# A lower bound from separate bonds, with squares for the couplings between them: 6 electrons in 5 orbitals of cyclopropanol

Cyclopropanol (C₃H₆O, SMILES OC1CC1, with its heavy atoms numbered from the left). Bond lengths in Å: O–C2 1.39; C2–C4 1.49. We keep 6 electrons in 5 atom-centred combinations of RHF/6-31G* orbitals, and freeze the other 26. They are 1 = sp(O→C2), 2 = sp(C2→O), 3 = sp(C2→C4), 4 = sp(C4→C2), 5 = p(O). Only the Coulomb integrals (pp|qq) and the larger exchange integrals (pq|pq) are kept, and the mean field of the others is included in h. Off-diagonal elements of h that are smaller than 20 millihartree are dropped.

H = Σ h_pq E_pq + ½ Σ (pq|rs) (E_pq E_rs − δ_qr E_ps), where E_pq = a†_p↑ a_q↑ + a†_p↓ a_q↓. It is defined by these rounded integrals, in units of 10 millihartree, with h_pq = h_qp and (pq|rs) = (qp|rs) = (rs|pq). Any others are zero.
h11 = −356, h22 = −276, h33 = −252, h44 = −195, h55 = −306, h12 = −49, h13 = −5, h14 = −5, h23 = −5, h24 = −3, h34 = −40, h35 = 3
(11|11) = 104, (11|22) = 55, (11|33) = 40, (11|44) = 26, (11|55) = 77, (22|22) = 79, (22|33) = 64, (22|44) = 36, (22|55) = 43, (33|33) = 79, (33|44) = 48, (33|55) = 33, (44|44) = 76, (44|55) = 23, (55|55) = 76
(15|15) = 7, (23|23) = 6

Proved bounds are rounded outwards, the gaps between them come from the printed numbers, and a number after “at most” is rounded up. Means, estimates and other approximate numbers below are rounded one at a time, so a list of them can miss its exact total in the last digit, and one that shows as zero may just be small. The bounds and gains that are used to compare choices come from unrounded coefficients, so a proof with rounded ones can differ from them. Choices that are combined are tuned again together, so their gains do not simply add.

The aim is to bound the lowest energy E of 6 electrons from below, while solving nothing larger than two orbitals. Write E12 for E_pq with p = 1 and q = 2, n1 = E11, T12 = E12 + E21, d1 = n1 (n1 − 1)/2 for double occupation, and |X|² = X†X.

An exchange integral K = (pq|pq) contributes −½ K n_p n_q − 2K S_p·S_q + K P_pq to H, where S_p is the spin in orbital p and P_pq = (E_pq² + E_qp²)/2 moves a pair. Between fragments, count its first term as part of the Coulomb repulsion.

## Choosing the fragments

Keep together pairs of orbitals that form bonds in the Hartree–Fock state, and give each fragment the number of electrons that it has there, rounded:
A: orbitals 1 and 2, joined by h12 = −49, with two electrons
B: orbitals 3 and 4, joined by h34 = −40, with two electrons
C: orbital 5, with two electrons
Solving each bond in the mean field of the rest gives occupations near m = (1.3, 0.7, 1, 1, 2). The potential that these put on each orbital from the other fragments is (213, 183, 160.7, 105, 181.65). Measure each fragment's excess of electrons Q, and each bond's dipole D, from them:
QA = n1 + n2 − 2, QB = n3 + n4 − 2, QC = n5 − 2
DA = (n1 − n2)/2 − 0.3, DB = (n3 − n4)/2

Then, with the mean field's double counting as the constant,
H = −517 + HA + HB + HC + W − 5 T13 − 5 T14 − 5 T23 − 3 T24 + 3 T35 − 14 S1·S5 + 7 P15 − 12 S2·S3 + 6 P23
HA = −143 n1 − 93 n2 + 104 d1 + 79 d2 + 55 n1 n2 − 49 T12
HB = −91.3 n3 − 90 n4 + 79 d3 + 76 d4 + 48 n3 n4 − 40 T34
HC = −124.35 n5 + 76 d5
W = 40.75 QA QB + 58.25 QA QC + 19.5 QA DB + 28 QB QC − 15.5 QB DA + 30.5 QC DA + 10 QC DB − 11 DA DB

## A trial state

Each bond's lowest singlet comes from a 3 × 3 matrix. With the electrons created in the order of their orbitals, up before down, the fragments' states are close to
φA = 50|20⟩ + 44|↑↓⟩ − 44|↓↑⟩ + 27|02⟩, with ⟨HA⟩ ≈ −267.27 and ⟨DA²⟩ ≈ 0.40
φB = 41|20⟩ + 50|↑↓⟩ − 50|↓↑⟩ + 42|02⟩, with ⟨HB⟩ ≈ −199.89 and ⟨DB²⟩ ≈ 0.41
φC = |2⟩, with ⟨HC⟩ ≈ −172.70
From the unrounded means, their product Φ has an energy of about −1156.87. Mixing in a little of what the couplings do to it, in amounts that are tuned numerically with the whole of H, gives
ψ = (1 + 0.05 DA DB + 0.02 E31 + 0.02 E32 − 0.03 E35 + 0.01 E41) Φ
and summing exactly over its determinants shows that E ≤ −1157.07.

## A first bound

Each T lies between −2 and 2, so the hops between fragments contribute at least −42. Each P_pq − 2 S_p·S_q is at least −1, as its two parts act on different occupations, so the exchange contributes at least −13. W has only cross terms, and since 2xy ≥ −x² − y², it becomes a sum of squares once enough of each Q² and D² is added. What is added is subtracted from that fragment's Hamiltonian. The amounts are tuned numerically. A Q² costs nothing so long as the fragment still prefers its own number of electrons, but a D² costs its mean value, so the tuning keeps those small.

Completing squares exactly, with the last Q eliminated, confirms that
W + 27 QA² + 43.4 QB² + 46 QC² + 16 DA² + 7.9 DB² ≥ 0.
Subtract from each fragment's Hamiltonian all the terms that were added for it to complete squares, and also μQ, with μ = 6, which changes nothing as the Q add up to zero. Its lowest levels with each number of electrons, rounded down, are then these.

| fragment | 0 | 1 | 2 | 3 | 4 |
| --- | --- | --- | --- | --- | --- |
| A | −97.44 | −197.45 | −273.91 | −240.55 | −190.44 |
| B | −161.60 | −170.04 | −203.23 | −189.84 | −201.20 |
| C | −172.00 | −164.35 | −172.70 | none | none |

Adding the lowest of each gives E ≥ −517 − 42 − 13 − 273.91 − 203.23 − 172.7 = −1221.84.

The lower bound is at most 64.77 below the upper bound. Evaluating each nonnegative part in ψ shows where that slack lies.

| part | slack |
| --- | --- |
| the bound on the hops | 41.76 |
| the bound on the exchange | 13.00 |
| the quadratic form | 9.44 |
| fragment A, above its lowest level | 0.39 |
| fragment B, above its lowest level | 0.17 |
| fragment C, above its lowest level | 0.01 |

## What to improve

The couplings lower the energy from Φ to ψ by only about 0.20, as they act at second order, while this bound pays for them at first order. The cure is to use squares whose large part gives zero on Φ.

For the hops, it may help to use each bond's bonding and antibonding orbitals, which are nearly full and nearly empty unless the bond is stretched. Name them after the bond, with a star for antibonding. Before normalizing, simple ones are
A = (4, 3) and A* = (3, −4) on orbitals 1 and 2, with ⟨nA*⟩ ≈ 0.01 in φA
B = (1, 1) and B* = (1, −1) on orbitals 3 and 4, with ⟨nB*⟩ ≈ 0.02 in φB
Between the normalized orbitals, the hops are
−(64/√50) T(A, B) − (6/√50) T(A, B*) + (2/√50) T(A*, B) + (8/√50) T(A*, B*) + (3/√2) T(B, 5) + (3/√2) T(B*, 5)

With the best coefficients, better squares would gain this much (computed, not proved).

| better squares for | gain |
| --- | --- |
| the hops as they stand | 26.58 |
| the hops in terms of bonding and antibonding orbitals | 40.35 |
| the exchange | 11.63 |
| the dipoles | 9.47 |

Combined with the exchange and the dipoles, the two ways of treating the hops would gain about 49.95 and 62.67 in all, when tuned together. Treat the hops in terms of bonding and antibonding orbitals, the exchange and the dipoles.

Besides rounding, two things can make a proof fall short: its tuning leaves safety margins, and it doesn't split a coupling between two fragments if either unrounded part would be under a fifth of it.

## Squares for the hops that Pauli's principle blocks

A hop τ T between two nearly full orbitals p and q can hardly act. Summing over spin, |α a_p† − τ a_q†|²/α = τ T_pq + α (2 − n_p) + (τ²/α)(2 − n_q), in which both new terms nearly vanish on Φ. Between two nearly empty orbitals, use |α a_p + τ a_q|²/α in the same way. With α tuned, and rounding up,
−(64/√50) T(A, B) + 8.91(2 − nA) + 9.2(2 − nB) ≥ 0
(8/√50) T(A*, B*) + 1.17 nA* + 1.1 nB* ≥ 0
(3/√2) T(B, 5) + 1.37(2 − nB) + 3.3(2 − n5) ≥ 0

## Squares for the charge transfer

Let [Q > 0] and [Q < 0] project on too many and too few electrons in the fragment of orbital p. Removing an electron from p either starts from Q > 0 or ends at Q < 0, so, summing over spin,
|α a_p [Q > 0] + τ a_q|²/α + |α′ a_p† [Q < 0] − τ a_q†|²/α′ = τ T_pq + α n_p [Q > 0] + (τ²/α) n_q + α′ (2 − n_p) [Q < 0] + (τ²/α′)(2 − n_q).
The terms with α and α′ act only on ionized fragments, whose levels have room to come down. A hop's coefficient can be split into a part τ for each of its ends, to use the room in both fragments. With tuned values, and rounding up,
−(6/√50) T(A, B*) + 1.4 nA [QA > 0] + 0.52 nB* + 30(2 − nA) [QA < 0] + 0.03(2 − nB*) ≥ 0
(2/√50) T(A*, B) + 0.53 nB [QB > 0] + 0.16 nA* + 12(2 − nB) [QB < 0] + 0.01(2 − nA*) ≥ 0
(3/√2) T(B*, 5) + 26 nB* [QB > 0] + 0.18 n5 + 7.6(2 − nB*) [QB < 0] + 0.6(2 − n5) ≥ 0

## Squares for the exchange

The spin S_p of one orbital in a bond turns the bond's singlet into its triplet. So does the anti-Hermitian spin current S_pq − S_qp, where S_pq = ½ a_p† σ a_q with σ the Pauli matrices. A combination Y of the two annihilates the singlet if, apart from its sign, the current's coefficient is the covalent amplitude divided by the sum of the ionic ones. Rounding that gives
Y1 = S1 − 0.57(S12 − S21)
Y2 = S2 + 0.57(S12 − S21)
Y3 = S3 − 0.6(S34 − S43)

The spin of a filled or empty orbital gives zero on Φ as it is, so there Y_p = S_p. For a spin S_r in another fragment, summing over components, |α Y_p + ½ τ S_r|²/α = τ S_p·S_r + α |Y_p|² + (τ²/4α) S_r², and α can grow until an excited level of p's fragment comes down to its ground state. With tuned values, and rounding up,
−14 S1·S5 + 2.94|Y1|² + 16.7 S5² ≥ 0
−8 S2·S3 + 36|Y2|² + 0.45 S3² ≥ 0
−4 S2·S3 + 16|Y3|² + 0.25 S2² ≥ 0

Removing a pair from orbital p, with b_p = a_p↓ a_p↑, either starts from Q > 0 in its fragment or ends at Q < −1. With brackets for the projectors on these, and e_p = 1 − n_p + d_p for an empty orbital, the squares |α b_p [Q > 0] + τ b_q|²/α + |α′ b_p† [Q < −1] + τ b_q†|²/α′ give, after rounding up,
7 P15 + 29.4 e5 [QC < −1] + 1.67 e1 ≥ 0
3 P23 + 22 d2 [QA > 0] + 0.41 d3 + 47 e2 [QA < −1] + 0.2 e3 ≥ 0
3 P23 + 13 d3 [QB > 0] + 0.7 d2 + 71 e3 [QB < −1] + 0.13 e2 ≥ 0

## Squares for the dispersion

Give half of each product of two dipoles to each of its bonds. The terms of W with a dipole are then Σ D V, where the fields are
VA = −15.5 QB + 30.5 QC − 5.5 DB
VB = 19.5 QA + 10 QC − 5.5 DA
D doesn't vanish on a bond's state φ, but the anti-Hermitian current E_pq − E_qp excites φ in nearly the same way. So R = D + y (E_pq − E_qp) nearly annihilates it, when y minimizes the length of Rφ:
RA = DA − 0.41(E12 − E21), with ⟨|RA|²⟩ ≈ 0.004 in φA
RB = DB − 0.41(E34 − E43), with ⟨|RB|²⟩ ≈ 0.000 in φB
The current drops out of the cross term of the square w |R + V/2w|² = w |R|² + D V + V²/4w, because it commutes with V. That replaces D V by −V²/4w, a polarization energy, and subtracts w |R|² from the bond's Hamiltonian. So w can grow until that brings one of the bond's other levels down to φ. Tuning all the coefficients together gives w = 35.5 for A and w = 33.2 for B. What is left of W is its terms with two Q, which we call W′.

## The improved bound

Completing squares exactly, with the last Q eliminated, confirms that
W′ − VA²/142 − VB²/132.8 + 35.6 QA² + 18.5 QB² + 35.5 QC² + 0.4 DA² + 0.7 DB² ≥ 0.
Subtract from each fragment's Hamiltonian all the terms that were added for it to complete squares, and also μQ, with μ = 4, which changes nothing as the Q add up to zero. Its lowest levels with each number of electrons, rounded down, are then these.

| fragment | 0 | 1 | 2 | 3 | 4 |
| --- | --- | --- | --- | --- | --- |
| A | −264.28 | −256.81 | −268.31 | −268.03 | −250.80 |
| B | −197.60 | −188.72 | −200.82 | −200.22 | −167.31 |
| C | −171.20 | −172.46 | −173.06 | none | none |

Adding the lowest of each gives E ≥ −517 − 268.31 − 200.82 − 173.06 = −1159.19.

The lower bound is at most 2.12 below the upper bound. Evaluating each nonnegative part in ψ shows where that slack lies.

| part | slack |
| --- | --- |
| the squares for T(A, B) | 0.28 |
| the squares for T(A, B*) | 0.03 |
| the squares for T(A*, B) | 0.02 |
| the squares for T(A*, B*) | 0.04 |
| the squares for T(B, 5) | 0.02 |
| the squares for T(B*, 5) | 0.22 |
| the squares for S1·S5 | 0.01 |
| the squares for P15 | 0.17 |
| the squares for S2·S3 | 0.31 |
| the squares for P23 | 0.25 |
| the square with RA | 0.19 |
| the square with RB | 0.03 |
| the quadratic form | 0.28 |
| fragment A, above its lowest level | 0.20 |
| fragment B, above its lowest level | 0.06 |
| fragment C, above its lowest level | 0.00 |
| rounding of the total and of the rows above | 0.01 |

## Result

So −1159.19 ≤ E ≤ −1157.07 is proved for this Hamiltonian. The window is 2.12 wide (about 21 millihartree). Diagonalizing in floating point gives E ≈ −1157.21, which isn't part of the proof.

# The same method for 6 electrons in 5 orbitals of cyclopropanol with its O–C2 bond stretched to 1.65 Å

Cyclopropanol (C₃H₆O, SMILES OC1CC1, with its heavy atoms numbered from the left), with its O–C2 bond stretched from 1.39 to 1.65 Å. Bond lengths in Å: C2–C4 1.49. We keep 6 electrons in 5 atom-centred combinations of RHF/6-31G* orbitals, and freeze the other 26. They are 1 = sp(O→C2), 2 = sp(C2→O), 3 = sp(C2→C4), 4 = sp(C4→C2), 5 = p(O). Only the Coulomb integrals (pp|qq) and the larger exchange integrals (pq|pq) are kept, and the mean field of the others is included in h. Off-diagonal elements of h that are smaller than 20 millihartree are dropped.

H = Σ h_pq E_pq + ½ Σ (pq|rs) (E_pq E_rs − δ_qr E_ps), where E_pq = a†_p↑ a_q↑ + a†_p↓ a_q↓. It is defined by these rounded integrals, in units of 10 millihartree, with h_pq = h_qp and (pq|rs) = (qp|rs) = (rs|pq). Any others are zero.
h11 = −322, h22 = −253, h33 = −237, h44 = −188, h55 = −290, h12 = −30, h13 = −3, h14 = −3, h23 = −6, h34 = −40, h35 = 2
(11|11) = 93, (11|22) = 45, (11|33) = 34, (11|44) = 23, (11|55) = 73, (22|22) = 74, (22|33) = 62, (22|44) = 35, (22|55) = 37, (33|33) = 79, (33|44) = 48, (33|55) = 29, (44|44) = 77, (44|55) = 21, (55|55) = 76
(15|15) = 6, (23|23) = 6

The aim is to bound the lowest energy E of 6 electrons from below, while solving nothing larger than two orbitals.

## Choosing the fragments

Keep together pairs of orbitals that form bonds in the Hartree–Fock state, and give each fragment the number of electrons that it has there, rounded:
A: orbitals 1 and 2, joined by h12 = −30, with two electrons
B: orbitals 3 and 4, joined by h34 = −40, with two electrons
C: orbital 5, with two electrons
Solving each bond in the mean field of the rest gives occupations near m = (1.3, 0.7, 1, 1, 2). The potential that these put on each orbital from the other fragments is (197, 168, 143.5, 96.4, 166.9). Measure each fragment's excess of electrons Q, and each bond's dipole D, from them:
QA = n1 + n2 − 2, QB = n3 + n4 − 2, QC = n5 − 2
DA = (n1 − n2)/2 − 0.3, DB = (n3 − n4)/2

Then, with the mean field's double counting as the constant,
H = −473.7 + HA + HB + HC + W − 3 T13 − 3 T14 − 6 T23 + 2 T35 − 12 S1·S5 + 6 P15 − 12 S2·S3 + 6 P23
HA = −125 n1 − 85 n2 + 93 d1 + 74 d2 + 45 n1 n2 − 30 T12
HB = −93.5 n3 − 91.6 n4 + 79 d3 + 77 d4 + 48 n3 n4 − 40 T34
HC = −123.1 n5 + 76 d5
W = 37.75 QA QB + 53.5 QA QC + 17.5 QA DB + 25 QB QC − 18.5 QB DA + 33 QC DA + 8 QC DB − 13 DA DB

## A trial state

Each bond's lowest singlet comes from a 3 × 3 matrix. With the electrons created in the order of their orbitals, up before down, the fragments' states are close to
φA = 50|20⟩ + 46|↑↓⟩ − 46|↓↑⟩ + 24|02⟩, with ⟨HA⟩ ≈ −212.72 and ⟨DA²⟩ ≈ 0.35
φB = 42|20⟩ + 50|↑↓⟩ − 50|↓↑⟩ + 41|02⟩, with ⟨HB⟩ ≈ −203.50 and ⟨DB²⟩ ≈ 0.41
φC = |2⟩, with ⟨HC⟩ ≈ −170.20
From the unrounded means, their product Φ has an energy of about −1060.11. Mixing in a little of what the couplings do to it, in amounts that are tuned numerically with the whole of H, gives
ψ = (1 + 0.07 DA DB + 0.03 E23 + 0.02 E31 + 0.04 E32 − 0.02 E35) Φ
and summing exactly over its determinants shows that E ≤ −1060.45.

## A first bound

Each T lies between −2 and 2, so the hops between fragments contribute at least −28. Each P_pq − 2 S_p·S_q is at least −1, as its two parts act on different occupations, so the exchange contributes at least −12.

Completing squares exactly, with the last Q eliminated, confirms that
W + 23.1 QA² + 42.9 QB² + 45.1 QC² + 18.8 DA² + 8.3 DB² ≥ 0.
Subtract from each fragment's Hamiltonian all the terms that were added for it to complete squares, and also μQ, with μ = 6, which changes nothing as the Q add up to zero. Its lowest levels with each number of electrons, rounded down, are then these.

| fragment | 0 | 1 | 2 | 3 | 4 |
| --- | --- | --- | --- | --- | --- |
| A | −82.10 | −161.76 | −219.83 | −207.39 | −179.10 |
| B | −159.60 | −171.54 | −206.99 | −194.63 | −205.80 |
| C | −168.40 | −162.20 | −170.20 | none | none |

Adding the lowest of each gives E ≥ −473.7 − 28 − 12 − 219.83 − 206.99 − 170.2 = −1110.72.

The lower bound is at most 50.27 below the upper bound.

| part | slack |
| --- | --- |
| the bound on the hops | 27.57 |
| the bound on the exchange | 12.01 |
| the quadratic form | 9.85 |
| fragment A, above its lowest level | 0.62 |
| fragment B, above its lowest level | 0.22 |
| fragment C, above its lowest level | 0.00 |

## What to improve

The couplings lower the energy from Φ to ψ by only about 0.34, as they act at second order, while this bound pays for them at first order.

For the hops, it may help to use each bond's bonding and antibonding orbitals, which are nearly full and nearly empty unless the bond is stretched. Before normalizing, simple ones are
A = (4, 3) and A* = (3, −4) on orbitals 1 and 2, with ⟨nA*⟩ ≈ 0.03 in φA
B = (1, 1) and B* = (1, −1) on orbitals 3 and 4, with ⟨nB*⟩ ≈ 0.02 in φB
Between the normalized orbitals, the hops are
−(42/√50) T(A, B) − (18/√50) T(A, B*) + (6/√50) T(A*, B) + (24/√50) T(A*, B*) + (2/√2) T(B, 5) + (2/√2) T(B*, 5)

With the best coefficients, better squares would gain this much (computed, not proved).

| better squares for | gain |
| --- | --- |
| the hops as they stand | 17.89 |
| the hops in terms of bonding and antibonding orbitals | 26.18 |
| the exchange | 10.42 |
| the dipoles | 9.90 |

Combined with the exchange and the dipoles, the two ways of treating the hops would gain about 40.12 and 46.93 in all, when tuned together. Treat the hops in terms of bonding and antibonding orbitals, the exchange and the dipoles.

## Squares for the hops that Pauli's principle blocks

With α tuned, and rounding up,
−(42/√50) T(A, B) + 4.96(2 − nA) + 7.12(2 − nB) ≥ 0
(24/√50) T(A*, B*) + 2.59 nA* + 4.45 nB* ≥ 0
(2/√2) T(B, 5) + 1.18(2 − nB) + 1.7(2 − n5) ≥ 0

## Squares for the charge transfer

With tuned values, and rounding up,
−(18/√50) T(A, B*) + 2.4 nA [QA > 0] + 2.7 nB* + 28(2 − nA) [QA < 0] + 0.24(2 − nB*) ≥ 0
(6/√50) T(A*, B) + 2 nB [QB > 0] + 0.36 nA* + 16(2 − nB) [QB < 0] + 0.05(2 − nA*) ≥ 0
(2/√2) T(B*, 5) + 15 nB* [QB > 0] + 0.14 n5 + 4.1(2 − nB*) [QB < 0] + 0.49(2 − n5) ≥ 0

## Squares for the exchange

The spin S_p of one orbital in a bond turns the bond's singlet into its triplet. So does the anti-Hermitian spin current S_pq − S_qp, where S_pq = ½ a_p† σ a_q with σ the Pauli matrices. A combination Y of the two annihilates the singlet if, apart from its sign, the current's coefficient is the covalent amplitude divided by the sum of the ionic ones. Rounding that gives
Y1 = S1 − 0.62(S12 − S21)
Y3 = S3 − 0.6(S34 − S43)

With tuned values, and rounding up,
−12 S1·S5 + 3.94|Y1|² + 9.14 S5² ≥ 0
−12 S2·S3 + 31|Y3|² + 1.17 S2² ≥ 0

Removing a pair from orbital p, with b_p = a_p↓ a_p↑, either starts from Q > 0 in its fragment or ends at Q < −1. With brackets for the projectors on these, and e_p = 1 − n_p + d_p for an empty orbital, the squares |α b_p [Q > 0] + τ b_q|²/α + |α′ b_p† [Q < −1] + τ b_q†|²/α′ give
6 P15 + 16.8 e5 [QC < −1] + 2.15 e1 ≥ 0
6 P23 + 23.6 d3 [QB > 0] + 1.53 d2 + 71 e3 [QB < −1] + 0.51 e2 ≥ 0

## Squares for the dispersion

The terms of W with a dipole are then Σ D V, where the fields are
VA = −18.5 QB + 33 QC − 6.5 DB
VB = 17.5 QA + 8 QC − 6.5 DA
D doesn't vanish on a bond's state φ, but the anti-Hermitian current E_pq − E_qp excites φ in nearly the same way. So R = D + y (E_pq − E_qp) nearly annihilates it, when y minimizes the length of Rφ:
RA = DA − 0.37(E12 − E21), with ⟨|RA|²⟩ ≈ 0.006 in φA
RB = DB − 0.41(E34 − E43), with ⟨|RB|²⟩ ≈ 0.000 in φB
Tuning all the coefficients together gives w = 34.4 for A and w = 28.2 for B.

## The improved bound

Completing squares exactly, with the last Q eliminated, confirms that
W′ − VA²/137.6 − VB²/112.8 + 30.5 QA² + 17.3 QB² + 36.1 QC² + 0.7 DA² + 1.1 DB² ≥ 0.
Subtract from each fragment's Hamiltonian all the terms that were added for it to complete squares, and also μQ, with μ = −2, which changes nothing as the Q add up to zero. Its lowest levels with each number of electrons, rounded down, are then these.

| fragment | 0 | 1 | 2 | 3 | 4 |
| --- | --- | --- | --- | --- | --- |
| A | −197.84 | −214.51 | −214.83 | −214.08 | −206.39 |
| B | −201.48 | −203.06 | −204.85 | −203.71 | −159.30 |
| C | −169.58 | −170.39 | −170.48 | none | none |

Adding the lowest of each gives E ≥ −473.7 − 214.83 − 204.85 − 170.48 = −1063.86.

The lower bound is at most 3.41 below the upper bound.

| part | slack |
| --- | --- |
| the squares for T(A, B) | 0.30 |
| the squares for T(A, B*) | 0.29 |
| the squares for T(A*, B) | 0.07 |
| the squares for T(A*, B*) | 0.17 |
| the squares for T(B, 5) | 0.02 |
| the squares for T(B*, 5) | 0.24 |
| the squares for S1·S5 | 0.01 |
| the squares for P15 | 0.17 |
| the squares for S2·S3 | 0.52 |
| the squares for P23 | 0.33 |
| the square with RA | 0.25 |
| the square with RB | 0.04 |
| the quadratic form | 0.45 |
| fragment A, above its lowest level | 0.36 |
| fragment B, above its lowest level | 0.19 |
| fragment C, above its lowest level | 0.00 |

## Result

So −1063.86 ≤ E ≤ −1060.45 is proved for this Hamiltonian. The window is 3.41 wide (about 34 millihartree). Diagonalizing in floating point gives E ≈ −1060.59, which isn't part of the proof.

# The same method for 6 electrons in 5 orbitals of cyclopropanol with its O–C2 bond stretched to 2.00 Å

Cyclopropanol (C₃H₆O, SMILES OC1CC1, with its heavy atoms numbered from the left), with its O–C2 bond stretched from 1.39 to 2.00 Å. Bond lengths in Å: C2–C4 1.49. We keep 6 electrons in 5 atom-centred combinations of RHF/6-31G* orbitals, and freeze the other 26. They are 1 = sp(O→C2), 2 = sp(C2→O), 3 = sp(C2→C4), 4 = sp(C4→C2), 5 = p(O). Only the Coulomb integrals (pp|qq) and the larger exchange integrals (pq|pq) are kept, and the mean field of the others is included in h. Off-diagonal elements of h that are smaller than 20 millihartree are dropped.

H = Σ h_pq E_pq + ½ Σ (pq|rs) (E_pq E_rs − δ_qr E_ps), where E_pq = a†_p↑ a_q↑ + a†_p↓ a_q↓. It is defined by these rounded integrals, in units of 10 millihartree, with h_pq = h_qp and (pq|rs) = (qp|rs) = (rs|pq). Any others are zero.
h11 = −290, h22 = −225, h33 = −221, h44 = −179, h55 = −275, h12 = −18, h14 = −2, h23 = −6, h24 = 2, h34 = −40
(11|11) = 82, (11|22) = 36, (11|33) = 28, (11|44) = 21, (11|55) = 70, (22|22) = 67, (22|33) = 60, (22|44) = 35, (22|55) = 30, (33|33) = 79, (33|44) = 48, (33|55) = 25, (44|44) = 77, (44|55) = 19, (55|55) = 76
(15|15) = 5, (23|23) = 6

The aim is to bound the lowest energy E of 6 electrons from below, while solving nothing larger than two orbitals.

## Choosing the fragments

Keep together pairs of orbitals that form bonds in the Hartree–Fock state, and give each fragment the number of electrons that it has there, rounded:
A: orbitals 1 and 2, joined by h12 = −18, with two electrons
B: orbitals 3 and 4, joined by h34 = −40, with two electrons
C: orbital 5, with two electrons
Solving each bond in the mean field of the rest gives occupations near m = (1.2, 0.8, 1, 1, 2). The potential that these put on each orbital from the other fragments is (184, 152, 129.2, 91.2, 149). Measure each fragment's excess of electrons Q, and each bond's dipole D, from them:
QA = n1 + n2 − 2, QB = n3 + n4 − 2, QC = n5 − 2
DA = (n1 − n2)/2 − 0.2, DB = (n3 − n4)/2

Then, with the mean field's double counting as the constant,
H = −430.4 + HA + HB + HC + W − 2 T14 − 6 T23 + 2 T24 − 10 S1·S5 + 5 P15 − 12 S2·S3 + 6 P23
HA = −106 n1 − 73 n2 + 82 d1 + 67 d2 + 36 n1 n2 − 18 T12
HB = −91.8 n3 − 87.8 n4 + 79 d3 + 77 d4 + 48 n3 n4 − 40 T34
HC = −126 n5 + 76 d5
W = 35.25 QA QB + 48.75 QA QC + 14.5 QA DB + 22 QB QC − 21.5 QB DA + 37.5 QC DA + 6 QC DB − 15 DA DB

## A trial state

Each bond's lowest singlet comes from a 3 × 3 matrix. With the electrons created in the order of their orbitals, up before down, the fragments' states are close to
φA = 48|20⟩ + 50|↑↓⟩ − 50|↓↑⟩ + 20|02⟩, with ⟨HA⟩ ≈ −167.56 and ⟨DA²⟩ ≈ 0.29
φB = 43|20⟩ + 50|↑↓⟩ − 50|↓↑⟩ + 40|02⟩, with ⟨HB⟩ ≈ −198.03 and ⟨DB²⟩ ≈ 0.41
φC = |2⟩, with ⟨HC⟩ ≈ −176.00
From the unrounded means, their product Φ has an energy of about −972.02. Mixing in a little of what the couplings do to it, in amounts that are tuned numerically with the whole of H, gives
ψ = (1 + 0.09 DA DB + 0.04 E23 + 0.05 E32 + 0.01 E41 − 0.03 E42) Φ
and summing exactly over its determinants shows that E ≤ −972.42.

## A first bound

Each T lies between −2 and 2, so the hops between fragments contribute at least −20. Each P_pq − 2 S_p·S_q is at least −1, as its two parts act on different occupations, so the exchange contributes at least −11.

Completing squares exactly, with the last Q eliminated, confirms that
W + 17.8 QA² + 43.1 QB² + 47.8 QC² + 22 DA² + 8.5 DB² ≥ 0.
Subtract from each fragment's Hamiltonian all the terms that were added for it to complete squares, and also μQ, with μ = 8, which changes nothing as the Q add up to zero. Its lowest levels with each number of electrons, rounded down, are then these.

| fragment | 0 | 1 | 2 | 3 | 4 |
| --- | --- | --- | --- | --- | --- |
| A | −56.08 | −127.37 | −174.96 | −172.76 | −153.08 |
| B | −156.40 | −167.08 | −201.62 | −188.64 | −199.60 |
| C | −175.20 | −165.80 | −176.00 | none | none |

Adding the lowest of each gives E ≥ −430.4 − 20 − 11 − 174.96 − 201.62 − 176 = −1013.98.

The lower bound is at most 41.56 below the upper bound.

| part | slack |
| --- | --- |
| the bound on the hops | 19.57 |
| the bound on the exchange | 11.01 |
| the quadratic form | 9.62 |
| fragment A, above its lowest level | 1.09 |
| fragment B, above its lowest level | 0.27 |
| fragment C, above its lowest level | 0.00 |

## What to improve

The couplings lower the energy from Φ to ψ by only about 0.40, as they act at second order, while this bound pays for them at first order.

For the hops, it may help to use each bond's bonding and antibonding orbitals, which are nearly full and nearly empty unless the bond is stretched. Before normalizing, simple ones are
A = (4, 3) and A* = (3, −4) on orbitals 1 and 2, with ⟨nA*⟩ ≈ 0.08 in φA
B = (1, 1) and B* = (1, −1) on orbitals 3 and 4, with ⟨nB*⟩ ≈ 0.02 in φB
Between the normalized orbitals, the hops are
−(20/√50) T(A, B) − (16/√50) T(A, B*) + (10/√50) T(A*, B) + (38/√50) T(A*, B*)

With the best coefficients, better squares would gain this much (computed, not proved).

| better squares for | gain |
| --- | --- |
| the hops as they stand | 12.32 |
| the hops in terms of bonding and antibonding orbitals | 18.56 |
| the exchange | 9.33 |
| the dipoles | 9.30 |

Combined with the exchange and the dipoles, the two ways of treating the hops would gain about 32.75 and 37.39 in all, when tuned together. Treat the hops in terms of bonding and antibonding orbitals, the exchange and the dipoles.

## Squares for the hops that Pauli's principle blocks

With α tuned, and rounding up,
−(20/√50) T(A, B) + 1.78(2 − nA) + 4.51(2 − nB) ≥ 0
(38/√50) T(A*, B*) + 2.92 nA* + 9.92 nB* ≥ 0

## Squares for the charge transfer

With tuned values, and rounding up,
−(7/√50) T(A, B*) + 0.7 nA [QA > 0] + 1.4 nB* + 12(2 − nA) [QA < 0] + 0.09(2 − nB*) ≥ 0
−(9/√50) T(A, B*) + 13 nB* [QB > 0] + 0.13 nA + 3.8(2 − nB*) [QB < 0] + 0.43(2 − nA) ≥ 0
(10/√50) T(A*, B) + 3.8 nB [QB > 0] + 0.53 nA* + 14(2 − nB) [QB < 0] + 0.15(2 − nA*) ≥ 0

## Squares for the exchange

The spin S_p of one orbital in a bond turns the bond's singlet into its triplet. So does the anti-Hermitian spin current S_pq − S_qp, where S_pq = ½ a_p† σ a_q with σ the Pauli matrices. A combination Y of the two annihilates the singlet if, apart from its sign, the current's coefficient is the covalent amplitude divided by the sum of the ionic ones. Rounding that gives
Y1 = S1 − 0.74(S12 − S21)
Y3 = S3 − 0.6(S34 − S43)

With tuned values, and rounding up,
−10 S1·S5 + 4.22|Y1|² + 5.93 S5² ≥ 0
−12 S2·S3 + 29|Y3|² + 1.25 S2² ≥ 0

Removing a pair from orbital p, with b_p = a_p↓ a_p↑, either starts from Q > 0 in its fragment or ends at Q < −1. With brackets for the projectors on these, and e_p = 1 − n_p + d_p for an empty orbital, the squares |α b_p [Q > 0] + τ b_q|²/α + |α′ b_p† [Q < −1] + τ b_q†|²/α′ give
5 P15 + 3.42 e5 [QC < −1] + 7.31 e1 ≥ 0
6 P23 + 18.3 d3 [QB > 0] + 1.97 d2 + 63 e3 [QB < −1] + 0.58 e2 ≥ 0

## Squares for the dispersion

The terms of W with a dipole are then Σ D V, where the fields are
VA = −21.5 QB + 37.5 QC − 7.5 DB
VB = 14.5 QA + 6 QC − 7.5 DA
D doesn't vanish on a bond's state φ, but the anti-Hermitian current E_pq − E_qp excites φ in nearly the same way. So R = D + y (E_pq − E_qp) nearly annihilates it, when y minimizes the length of Rφ:
RA = DA − 0.32(E12 − E21), with ⟨|RA|²⟩ ≈ 0.014 in φA
RB = DB − 0.41(E34 − E43), with ⟨|RB|²⟩ ≈ 0.001 in φB
Tuning all the coefficients together gives w = 30.9 for A and w = 28.6 for B.

## The improved bound

Completing squares exactly, with the last Q eliminated, confirms that
W′ − VA²/123.6 − VB²/114.4 + 25 QA² + 19.7 QB² + 40.4 QC² + 0.9 DA² + 1.9 DB² ≥ 0.
Subtract from each fragment's Hamiltonian all the terms that were added for it to complete squares, and also μQ, with μ = −5, which changes nothing as the Q add up to zero. Its lowest levels with each number of electrons, rounded down, are then these.

| fragment | 0 | 1 | 2 | 3 | 4 |
| --- | --- | --- | --- | --- | --- |
| A | −147.89 | −168.98 | −170.84 | −170.29 | −166.81 |
| B | −196.60 | −197.97 | −199.43 | −197.72 | −154.54 |
| C | −175.02 | −175.85 | −176.00 | none | none |

Adding the lowest of each gives E ≥ −430.4 − 170.84 − 199.43 − 176 = −976.67.

The lower bound is at most 4.25 below the upper bound.

| part | slack |
| --- | --- |
| the squares for T(A, B) | 0.24 |
| the squares for T(A, B*) | 0.30 |
| the squares for T(A*, B) | 0.23 |
| the squares for T(A*, B*) | 0.39 |
| the squares for S1·S5 | 0.01 |
| the squares for P15 | 0.38 |
| the squares for S2·S3 | 0.62 |
| the squares for P23 | 0.30 |
| the square with RA | 0.49 |
| the square with RB | 0.06 |
| the quadratic form | 0.72 |
| fragment A, above its lowest level | 0.32 |
| fragment B, above its lowest level | 0.18 |
| fragment C, above its lowest level | 0.00 |
| rounding of the total and of the rows above | 0.01 |

## Result

So −976.67 ≤ E ≤ −972.42 is proved for this Hamiltonian. The window is 4.25 wide (about 43 millihartree). Diagonalizing in floating point gives E ≈ −972.55, which isn't part of the proof.